A wire network of eight cells at flux 3/10 per square

· 1 2 ·
3 4 5 6
7 · · 8

Equal digits mark the unit squares of one cell, and thin wires follow the cells' outlines. With f = 3/10 flux quanta per square, bound the lowest eigenvalue λ of (−i d/ds − a)², where a is the vector potential along a wire and junctions are Kirchhoff. In a superconductor, λ sets the Little–Parks shift of Tc.

Bounds are rounded outwards (lower ones down, upper ones up). Percentages come from the printed bounds.

From the picture's lower left corner, the junctions are at A(2, 3), B(1, 2), C(2, 2), D(3, 2), E(0, 1), F(1, 1), G(2, 1), H(3, 1), I(4, 1). A ring of length P whose flux is δ from an integer costs at least (2πδ/P)². Share out each wire's kinetic energy among rings:

cells enclosed | wires | P | flux | level | share | share×level ≥
1 | AB AC BC | 4 | 3/10 | 9π²/400 | 1/2 | 0.111
2 | AC AD CD | 4 | 3/10 | 9π²/400 | 1/2 | 0.111
4 | BC BF CG FG | 4 | 3/10 | 9π²/400 | 1/4 | 0.055
5 | CD CG DH GH | 4 | 3/10 | 9π²/400 | 1/4 | 0.055
7 | EF EF′ | 4 | 3/10 | 9π²/400 | 1/2 | 0.111
8 | HI HI′ | 4 | 3/10 | 9π²/400 | 1/2 | 0.111
3, 4 | BC BE CG EF FG | 6 | 3/5 | 4π²/225 | 1/4 | 0.043
3, 7 | BE BF EF′ | 6 | 3/5 | 4π²/225 | 1/2 | 0.087
5, 6 | CD CG DI GH HI | 6 | 3/5 | 4π²/225 | 1/4 | 0.043
6, 8 | DH DI HI′ | 6 | 3/5 | 4π²/225 | 1/2 | 0.087
1, 2, 3, 4, 5 | AB AD BE DH EF FG GH | 10 | 3/2 | π²/100 | 1/4 | 0.024
1, 2, 4, 5, 6 | AB AD BF DI FG GH HI | 10 | 3/2 | π²/100 | 1/4 | 0.024

No wire's shares may exceed 1 in all, and each wire collects share×level from every ring through it. The phase θ is for later.

wire | cells beside it | ℓ | θ = 2πf∫x dy | share used | cost per probability
AB | 1 | 2 | −3π/5 | 1 | 0.111 + 0.024 + 0.024 = 0.159
AC | 1, 2 | 1 | −6π/5 | 1 | 0.111 + 0.111 = 0.222
AD | 2 | 2 | −9π/5 | 1 | 0.111 + 0.024 + 0.024 = 0.159
BC | 1, 4 | 1 | 0 | 1 | 0.111 + 0.055 + 0.043 = 0.209
BE | 3 | 2 | 0 | 1 | 0.043 + 0.087 + 0.024 = 0.154
BF | 3, 4 | 1 | −3π/5 | 1 | 0.055 + 0.087 + 0.024 = 0.166
CD | 2, 5 | 1 | 0 | 1 | 0.111 + 0.055 + 0.043 = 0.209
CG | 4, 5 | 1 | −6π/5 | 1 | 0.055 + 0.055 + 0.043 + 0.043 = 0.196
DH | 5, 6 | 1 | −9π/5 | 1 | 0.055 + 0.087 + 0.024 = 0.166
DI | 6 | 2 | −12π/5 | 1 | 0.043 + 0.087 + 0.024 = 0.154
EF | 3, 7 | 1 | 0 | 1 | 0.111 + 0.043 + 0.024 = 0.178
EF′ | 7 | 3 | 3π/5 | 1 | 0.111 + 0.087 = 0.198
FG | 4 | 1 | 0 | 1 | 0.055 + 0.043 + 0.024 + 0.024 = 0.146
GH | 5 | 1 | 0 | 1 | 0.055 + 0.043 + 0.024 + 0.024 = 0.146
HI | 6, 8 | 1 | 0 | 1 | 0.111 + 0.043 + 0.024 = 0.178
HI′ | 8 | 3 | 3π/5 | 1 | 0.111 + 0.087 = 0.198

The cheapest wire bounds the whole, so λ ≥ 0.146, set by FG and GH. From above, London's trial state has constant modulus. If its phase winds (0, 0, 0, 0, 1, 0, 0, 0) times around the cells, its loop currents 2πj obey Kirchhoff's equations, with lengths as resistances and winding − flux as the source:

4j₁ − j₂ − j₄ = −3/10
−j₁ + 4j₂ − j₅ = −3/10
4j₃ − j₄ − j₇ = −3/10
−j₁ − j₃ + 4j₄ − j₅ = −3/10
−j₂ − j₄ + 4j₅ − j₆ = 1 − 3/10
−j₅ + 4j₆ − j₈ = −3/10
−j₃ + 4j₇ = −3/10
−j₆ + 4j₈ = −3/10

Thus j = (−83, −53, −88, −75, 75, −48, −73, −63)/680, and Σj×(right side) = 987/3400. Times 4π², over the total length 24, this gives λ ≤ 0.4776. The windings (0, 0, 0, 1, 0, 1, 0, 0) give the next-lowest value, 0.5277.

Solving on each wire gives an exact count. The levels below k² number Σ⌊kℓ/π⌋ plus the negative pivots of the Hermitian matrix with diagonal Σ cot kℓ and off-diagonals −Σexp(iθ)/sin kℓ.

Here every kℓ is below π, so only the pivots count.

k | pivots, A to I | count
0.6232 | 2.06, 2.92, 3.19, 2.21, 0.916, 1.07, 1.54, 1.18, 7.5×10⁻⁵ | 0
0.6233 | 2.06, 2.91, 3.19, 2.21, 0.915, 1.07, 1.54, 1.17, −0.0025 | 1

The count gives 0.38837 ≤ λ ≤ 0.38851. The rings reach 38% of that upper bound, and London's exceeds it by 23%.

The three methods at this and other fields:

flux f | rings' bound, best shares | λ | London's bound | windings
1/16 | 0.0159 | 0.0276 to 0.0277 | 0.0278 | (0, 0, 0, 0, 0, 0, 0, 0)
1/8 | 0.0627 | 0.108 to 0.109 | 0.111 | (0, 0, 0, 0, 0, 0, 0, 0)
3/16 | 0.113 | 0.226 to 0.227 | 0.250 | (0, 0, 0, 0, 0, 0, 0, 0)
1/4 | 0.190 | 0.303 to 0.304 | 0.397 | (0, 0, 0, 0, 1, 0, 0, 0)
3/10 | 0.154 | 0.38837 to 0.38851 | 0.478 | (0, 0, 0, 0, 1, 0, 0, 0)
3/8 | 0.180 | 0.466 to 0.467 | 0.588 | (0, 0, 0, 1, 0, 1, 0, 0)
1/2 | 0.308 | 0.448 to 0.449 | 0.559 | (0, 1, 0, 1, 0, 1, 1, 0)